Lowest level of a quantum-well structure with 350 meV barriers

In this cross-section the outer rectangles reach to infinity. The inner columns are 3, 3 and 5 nm wide, and the inner rows, from the top, 5 and 5 nm high.

  1    2   [3]   4    5
  6   [7]  [8]  [9] [10]
 11  [12] [13] [14]  15
 16  [17]  18  [19]  20

Brackets mark the well material, with V = 0 and effective mass m = 0.067. Elsewhere V = 350 meV and m = 0.1. Bound the lowest level E of −∇·c∇ + V in the plane, where c = (38.1/m) meV·nm², and its binding energy below the continuum of the quantum wells. Then bound the probabilities of some well-occupied rectangles.

Bounds, including those on the binding energy and probabilities, are rounded outwards (lower ones down, upper ones up). Gaps, binding energies and the probabilities' ranges come from the printed bounds.

In meV and nm, c = 568.7 in the well and 381.0 outside. Motion along any one column or row costs at least that line's one-dimensional lowest level ε.

line | well widths | ε ≥
column 1, 6, 11, 16 | no well | 350
column 2, 7, 12, 17 | unbounded | 0
column 3, 8, 13, 18 | unbounded | 0
column 4, 9, 14, 19 | unbounded | 0
column 5, 10, 15, 20 | 5 nm | 84.8
row 1, 2, 3, 4, 5 | 3 nm | 147.6
row 6, 7, 8, 9, 10 | unbounded | 0
row 11, 12, 13, 14, 15 | 11 nm | 28.1
row 16, 17, 18, 19, 20 | 3 nm and 5 nm | 84.4

The outermost lines put the continuum's edge between 84.453 and 84.454. With ε as the potential along the other axis, and the smaller c throughout, the adiabatic bound is E ≥ 18.4 by columns and 31.6 by rows. Hard walls around an 11×10 nm rectangle give E ≤ 568.7×221π²/12100 ≤ 102.6, too high to show binding.

Hersch's method gives each shared border its own number p, and adds p∫ψ² over that border to the energy on one side and −p∫ψ² on the other, which changes nothing in total. Each rectangle then separates into intervals with these Robin coefficients at their ends (c∂ψ/∂n + pψ = 0), and E is at least the lowest rectangle's level. The table gives each interval's two coefficients and its ground state, with rounded constants and coordinates measured within the rectangle, and adds up the exact levels, each rounded down.

rectangle | x ends: ground state | y ends: ground state | level ≥
1 | (open, −218): exp(0.572x) | (−258, open): exp(−0.677y) | 350 − 124.8 − 174.8 = 50.4
2 | (218, −234): cosh(0.615x + 1.7) | (−244, open): exp(−0.640y) | 350 − 144.3 − 156.3 = 49.4
3 | (234, 148): cos(0.433x − 0.76) | (−182, open): exp(−0.320y) | 106.8 − 58.3 = 48.5
4 | (−148, 24): cosh(0.399(5−x) + 0.16) | (−302, open): exp(−0.793y) | 350 − 60.7 − 239.4 = 49.9
5 | (−24, open): exp(−0.0630x) | (−338, open): exp(−0.887y) | 350 − 1.6 − 299.9 = 48.5
6 | (open, −352): exp(0.924x) | (6, 258): sin(0.255(5−y) + 0.36) | 350 − 325.3 + 24.6 = 49.3
7 | (352, −90): sin(0.194x + 0.30) | (0, 244): cos(0.220y) | 21.4 + 27.4 = 48.8
8 | (90, 8): cos(0.225x − 0.61) | (−12, 182): sin(0.186(5−y) + 0.53) | 28.8 + 19.7 = 48.5
9 | (−8, 114): cos(0.161x + 0.087) | (12, 302): sin(0.245(5−y) + 0.43) | 14.7 + 34.1 = 48.8
10 | (−114, open): exp(−0.200x) | (184, 338): sin(0.355(5−y) + 0.54) | −22.9 + 71.4 = 48.5
11 | (open, −344): exp(0.903x) | (94, −6): cos(0.173y − 0.96) | 350 − 310.6 + 11.4 = 50.8
12 | (344, −84): sin(0.207x + 0.33) | (194, 0): cos(0.206(5−y)) | 24.3 + 24.0 = 48.3
13 | (84, −16): cos(0.178x − 0.69) | (238, 12): sin(0.231y + 0.50) | 18.0 + 30.4 = 48.4
14 | (16, 282): sin(0.245(5−x) + 0.46) | (122, −12): cos(0.160y − 0.93) | 34.1 + 14.5 = 48.6
15 | (−282, open): exp(−0.740x) | (18, −184): cosh(0.489y + 0.097) | 350 − 208.8 − 91.1 = 50.1
16 | (open, −324): exp(0.850x) | (open, −94): exp(0.247y) | 350 − 275.6 − 23.2 = 51.2
17 | (324, 124): cos(0.451x − 0.90) | (open, −194): exp(0.341y) | 115.5 − 66.2 = 49.3
18 | (−124, −208): cosh(0.630x − 0.57) | (open, −238): exp(0.625y) | 350 − 151.3 − 148.7 = 50.0
19 | (208, 338): sin(0.363(5−x) + 0.55) | (open, −122): exp(0.215y) | 74.7 − 26.2 = 48.5
20 | (−338, open): exp(−0.887x) | (open, −18): exp(0.0472y) | 350 − 299.9 − 0.9 = 49.2

Hence E ≥ 48.3, set by rectangle 12. Subdividing tightens this. Each row below uses the optimal p on its grid for the lower bound, and Rayleigh–Ritz with piecewise biquadratic functions for the upper one. Those end in exponential tails.

parts per inner side | per open side | numbers p | lower | upper | gap/binding | time
1 | 1 | 31 | 48.72 | 54.50 | 17% | 9 ms
2 | 2 | 142 | 49.68 | 50.41 | 2.1% | 30 ms
4 | 4 | 604 | 49.99 | 50.18 | 0.55% | 70 ms
8 | 8 | 2488 | 50.103 | 50.148 | 0.13% | 0.3 s
16 | 17 | 10676 | 50.134 | 50.146 | 0.035% | 2.6 s

It binds by 34.307 to 34.320 meV (the table divides by the first), where the adiabatic bound allows 52.9 and the certificate 36.2.

Add a potential ±v where the ground state has probability P. As a trial state it gives E(±v) ≤ E ± vP, so with E ≤ 50.146, Hersch's lower bounds on E(+v) and E(−v) confine P.

place | v | E(+v) ≥ | E(−v) ≥ | proved range of P | best trial state
14 | 5 | 51.162 | 48.992 | 20.3% to 23.1% | 21.7%
9 | 5 | 51.116 | 49.036 | 19.4% to 22.2% | 20.8%
13 | 5 | 50.866 | 49.312 | 14.4% to 16.7% | 15.5%
8 | 5 | 50.847 | 49.328 | 14.0% to 16.4% | 15.2%
the barrier | 5 | 50.292 | 49.910 | 2.9% to 4.8% | 3.8%